Weighted Anderson clusters for a spin-(1, 1, ½) Heisenberg strip with three sites and one pentagon per cell

Each cell n ∈ ℤ has spins aₙ, bₙ and cₙ of lengths 1, 1 and ½ (ħ = 1), and

H = Σₙ [aₙ·bₙ + aₙ·cₙ + cₙ·aₙ₊₁ + bₙ·bₙ₊₁].

Bound the ground-state energy per cell, e, by sharing each coupling among its copies in a finite cluster, equally and then optimally.

Gaps come from the printed, rounded bounds.

If the translates of K add up to H, then e is at least K's lowest level. All bounds are verified and rounded outwards. On the consecutive sites a₁, b₁, c₁, a₂, b₂ (written a₁…b₂), equal shares give

K = (1/2) (a₁·b₁ + a₂·b₂) + a₁·c₁ + c₁·a₂ + b₁·b₂.

The sectors of K begin at −3.9541 for total spin ½ (9 multiplets), −3.674 for 3/2 (12), −2.154 for 5/2 (9), 0.349 for 7/2 (4) and 3 for 9/2 (1). The lowest is a root of 2λ⁴ + 13λ³ + 18λ² − 14λ − 22. So e ≥ −3.955.

On b₁…b₃, equal shares give

K = (1/2) (a₂·b₂ + a₃·b₃ + c₁·a₂ + c₂·a₃ + b₁·b₂ + b₂·b₃) + a₂·c₂.

The lowest sectors of K begin at −4.023 for total spin 0 (21 multiplets), −3.824 for 1 (51), −3.365 for 2 (55) and −2.593 for 3 (39). So e ≥ −4.023.

The lowest multiplet has ⟨a₂·b₂⟩ = −0.79 and ⟨a₃·b₃⟩ = −1.81; ⟨c₁·a₂⟩ = −0.87 and ⟨c₂·a₃⟩ = −0.02; ⟨b₁·b₂⟩ = −1.68 and ⟨b₂·b₃⟩ = −0.95. To first order, moving part of a positive coupling to a copy with a higher mean raises the level. Optimizing and rounding gives

K = 0.6 a₂·b₂ + 0.4 a₃·b₃ + a₂·c₂ + 0.1 c₁·a₂ + 0.9 c₂·a₃ + 0.4 b₁·b₂ + 0.6 b₂·b₃.

The lowest sectors of K begin at −3.633 for total spin 0, −3.7202 for 1, −3.618 for 2 and −3.175 for 3. So e ≥ −3.721. This cluster's −3.719 in the table below uses the shares before rounding.

Matrix-product states of bond dimension χ give e ≤ −3.010 (χ = 2), −3.298 (χ = 4), −3.365 (χ = 8), −3.395 (χ = 16), −3.404 (χ = 32) and −3.407 (χ = 48). For 8 of the 15 clusters tried, picked by their results, the table has the lower bound with equal shares, that level's total spin, and the bound with optimized shares. A gap is the distance to −3.407 as a fraction of |e| ≈ 3.407.

cluster | spins | states | equal shares | total spin | gap | optimized | gap | time
a₁…b₂ | 5 | 162 | −3.955 | ½ | 16% | −3.955 | 16% | 0.01 s
a₁…c₂ | 6 | 324 | −4.022 | 1 | 18% | −3.955 | 16% | 0.03 s
b₁…b₃ | 7 | 972 | −4.023 | 0 | 18% | −3.719 | 9.2% | 0.08 s
b₁…c₃ | 8 | 1944 | −3.909 | ½ | 15% | −3.690 | 8.3% | 0.1 s
c₁…a₄ | 8 | 1944 | −4.026 | 3/2 | 18% | −3.911 | 15% | 0.1 s
a₁…b₃ | 8 | 2916 | −3.715 | 1 | 9.0% | −3.597 | 5.6% | 0.1 s
a₁…c₃ | 9 | 5832 | −3.763 | ½ | 10% | −3.593 | 5.5% | 0.2 s
b₁…b₄ | 10 | 17496 | −3.791 | ½ | 11% | −3.576 | 5.0% | 0.9 s

So −3.576 ≤ e ≤ −3.407. The lower bound comes from the row b₁…b₄, whose shares are listed below. The cluster c₁…a₄, which cuts a₁·c₁, b₁·b₂ on the left and a₄·b₄, a₄·c₄, b₃·b₄ on the right, leaves an optimized gap of 0.504, which is 2.7 times the 0.190 of a₁…b₃, which cuts c₀·a₁, b₀·b₁ on the left and a₃·c₃, b₃·b₄ on the right. On a₁…b₃ optimizing gains 0.118. With the rest kept equal, reweighting aₙ·bₙ alone recovers 77% of the unrounded gain; aₙ·cₙ alone, 0.6%; cₙ·aₙ₊₁ alone, 0.6%; bₙ·bₙ₊₁ alone, under 0.1% (separate gains need not add up).

On b₁…b₄, the rounded shares below, listed from left to right, prove e ≥ −3.576. At the optimum, some state of the lowest level gives all copies of a term one mean. The means are uncertified.

term | copies' means at equal shares | new shares | common mean at the optimum | trial state
aₙ·bₙ | −0.94, −1.20, −1.59 | 0.27, 0.58, 0.15 | −1.223 | −1.205
aₙ·cₙ | −0.88, −0.87 | 0.49, 0.51 | −0.591 | −0.572
cₙ·aₙ₊₁ | −0.87, −0.22, −0.25 | 0.03, 0.64, 0.33 | −0.610 | −0.577
bₙ·bₙ₊₁ | −1.60, −0.96, −1.12 | 0.09, 0.5, 0.41 | −1.151 | −1.053

With coupling J on bₙ·bₙ₊₁, the cluster b₁…b₃ has these rounded best shares. The upper bounds use χ ≤ 16.

J | equal-share bound | shares of aₙ·bₙ | cₙ·aₙ₊₁ | bₙ·bₙ₊₁ | e ≥ | e ≤
0.25 | −3.194 | 0.5, 0.5 | 0.25, 0.75 | 0, 0.25 | −2.954 | −2.758
0.5 | −3.422 | 0.55, 0.45 | 0.15, 0.85 | 0.15, 0.35 | −3.152 | −2.924
1.5 | −4.706 | 0.75, 0.25 | 0, 1 | 0.75, 0.75 | −4.386 | −3.963
2 | −5.417 | 0.75, 0.25 | 0, 1 | 1, 1 | −5.054 | −4.583